Density-matrix conditions for a C₈H₆ non-Kekulé diradical with one triangle and one square in the Hubbard model

The molecule is C₈H₆, with the SMILES [CH2]C1=CC(=C2C=C2)[CH]1. Its eight carbons, numbered in that order, have one π orbital each, and the nine bonds are 1–2–…–7, 2–8, 4–8 and 5–7. The Hamiltonian is H = −t Σ hᵢⱼ + U Σ nᵢ↑nᵢ↓, where hᵢⱼ = Σσ (c†ᵢσ cⱼσ + h.c.) hops along a bond. Here t = 1 and U = 4, so energies are in units of t.

We bound E₀, the lowest energy of this finite lattice model with eight π electrons and any spin, by minimizing ⟨H⟩ under conditions that every two-electron density matrix obeys. The dual solutions are verified in interval arithmetic.

Bounds are rounded outwards (lower ones down, upper ones up, after a tiny safety margin that can shift even round values). Gaps, gains and their percentages come from the printed numbers.

The Hückel levels are −2.414, −1.891, −0.705, 0, 0.414, 1, 1.317 and 2.278, so eight free electrons close a shell below a gap of 0.414. The best determinant found, with Sᶻ = 1, gives E₀ ≤ −3.670 and a Lanczos vector of spin 1 over 4900 determinants gives E₀ ≤ −4.398, a correlation energy of 0.728.

Averaged over spin rotations and the four permutations of the atoms that preserve H, the one- and two-electron density matrices have 505 distinct entries, which fix ⟨H⟩ and are tied by ⟨Σnᵢ⟩ = 8 and ⟨c†c(Σnᵢ − 8)⟩ = 0. Condition D asks for ⟨A†A⟩ ≥ 0 for every combination A of products cc, which gives blocks of 36 singlet and 28 triplet pairs. Alone, it lets all 28 electron pairs take the ground state of two electrons with the one-body terms divided by 7. That energy is at least −0.6255 for a singlet and −0.6151 for a triplet, so E₀ ≥ 28×(−0.6255) = −17.5140. This puts 6.14 electrons in one orbital.

Q does the same for c†c†, and G for c†c less a constant, with 64 charge and 64 spin operators. T1 and T2 ask for ⟨A†A + AA†⟩ ≥ 0 with A made of ccc or of c†cc, in which three-electron terms cancel; T2 has 512 spin-½ and 224 spin-3/2 operators. Symmetry splits the blocks further.

conditions | largest block | seconds | E₀ ≥ | gap/correlation energy
DQ | 23 | 0.4 | −6.133 | 238%
DG | 38 | 0.9 | −4.927 | 73%
DQG | 38 | 1.1 | −4.830 | 59%
DQG + T1 | 82 | 3.0 | −4.579 | 25%
DQG + T2 terms within a bond | 39 | 1.2 | −4.829 | 59%
DQG + T2 terms on any two atoms | 102 | 2.0 | −4.698 | 41%
DQG + T1 + T2 | 252 | 23 | −4.513 | 16%

The optima found violate the missing conditions by these lowest eigenvalues, for A with a unit vector of coefficients over distinct products of spin orbitals.

optimum | Q (singlet, triplet) | G (charge, spin) | T1 (spin ½, 3/2) | T2 (spin ½, 3/2)
D | −2.9, −2.9 | −9.2, −18 | −3.0, −3.0 | −18, −18
DQ | imposed | −0.42, −0.38 | −0.17, −0.095 | −0.50, −0.46
DG | −0.12, −0.015 | imposed | −0.15, −0.043 | −0.21, −0.062
DQG | imposed | imposed | −0.051, −0.058 | −0.073, −0.058
DQG + T1 | imposed | imposed | imposed | −0.021, −0.024

A most violated T2 operator at the DQG optimum has 2%, 71% and 27% of its weight on one, two and three atoms. Of the 0.317 that T1 and T2 gain together, T1 alone brings 79% and T2 within bonds 0.3%. Taking one block out of DQG lowers its unrounded bound by 0.255 for G's spin block, 0.085 for Q's singlets, 0.081 for G's charge block, 0.078 for D's singlets and 0.002 for Q's triplets, and by under 0.001 for D's triplets. Some of the uncertified optimal moments compare with the symmetry-averaged trial state's as follows.

moment | DQ | DQG | all five | trial state
⟨n₁⟩ | 1.020 | 1.014 | 1.008 | 1.006
⟨n₂⟩ | 1.021 | 1.019 | 1.013 | 1.010
⟨n₃⟩ | 1.012 | 1.014 | 1.009 | 1.008
⟨n₄⟩ | 1.032 | 1.040 | 1.038 | 1.041
⟨n₅⟩ | 0.986 | 0.988 | 1.014 | 1.031
⟨n₁↑n₁↓⟩ | 0.058 | 0.070 | 0.067 | 0.066
⟨n₂↑n₂↓⟩ | 0.080 | 0.118 | 0.121 | 0.123
⟨n₃↑n₃↓⟩ | 0.050 | 0.074 | 0.076 | 0.079
⟨n₄↑n₄↓⟩ | 0.087 | 0.132 | 0.140 | 0.147
⟨n₅↑n₅↓⟩ | 0.053 | 0.085 | 0.109 | 0.118
⟨h₁₂⟩ | 1.286 | 1.116 | 1.082 | 1.082
⟨h₂₃⟩ | 0.712 | 0.732 | 0.738 | 0.735
⟨h₃₄⟩ | 0.836 | 0.786 | 0.755 | 0.733
⟨h₄₅⟩ | 0.972 | 0.980 | 1.054 | 1.100
⟨h₅₆⟩ | 0.669 | 0.657 | 0.542 | 0.460
⟨S₁·S₂⟩ | −0.888 | −0.439 | −0.405 | −0.398
⟨S₂·S₃⟩ | −0.325 | −0.197 | −0.220 | −0.218
⟨S₃·S₄⟩ | −0.449 | −0.219 | −0.221 | −0.208
⟨S₄·S₅⟩ | −0.496 | −0.290 | −0.330 | −0.353
natural occupation 3 | 1.811 | 1.674 | 1.657 | 1.675
natural occupation 4 | 1.004 | 1.014 | 1.002 | 1.000
natural occupation 5 | 0.805 | 0.845 | 0.933 | 0.981
natural occupation 6 | 0.336 | 0.406 | 0.332 | 0.292

As U varies, the first three rungs give these lower bounds.

U | best determinant | trial spin | E₀ ≤ | DQ | DG | DQG | last gap/correlation energy
−4 | −19.899 | 0 | −20.882 | −112.001 | −21.233 | −21.107 | 23%
1 | −7.855 | 0 | −7.984 | −8.297 | −8.072 | −8.017 | 26%
2 | −6.048 | 1 | −6.427 | −7.304 | −6.714 | −6.619 | 51%
4 | −3.670 | 1 | −4.398 | −6.133 | −4.927 | −4.830 | 59%
8 | −1.956 | 1 | −2.538 | −4.823 | −3.124 | −3.039 | 86%
16 | −0.994 | 1 | −1.335 | −3.490 | −1.746 | −1.711 | 110%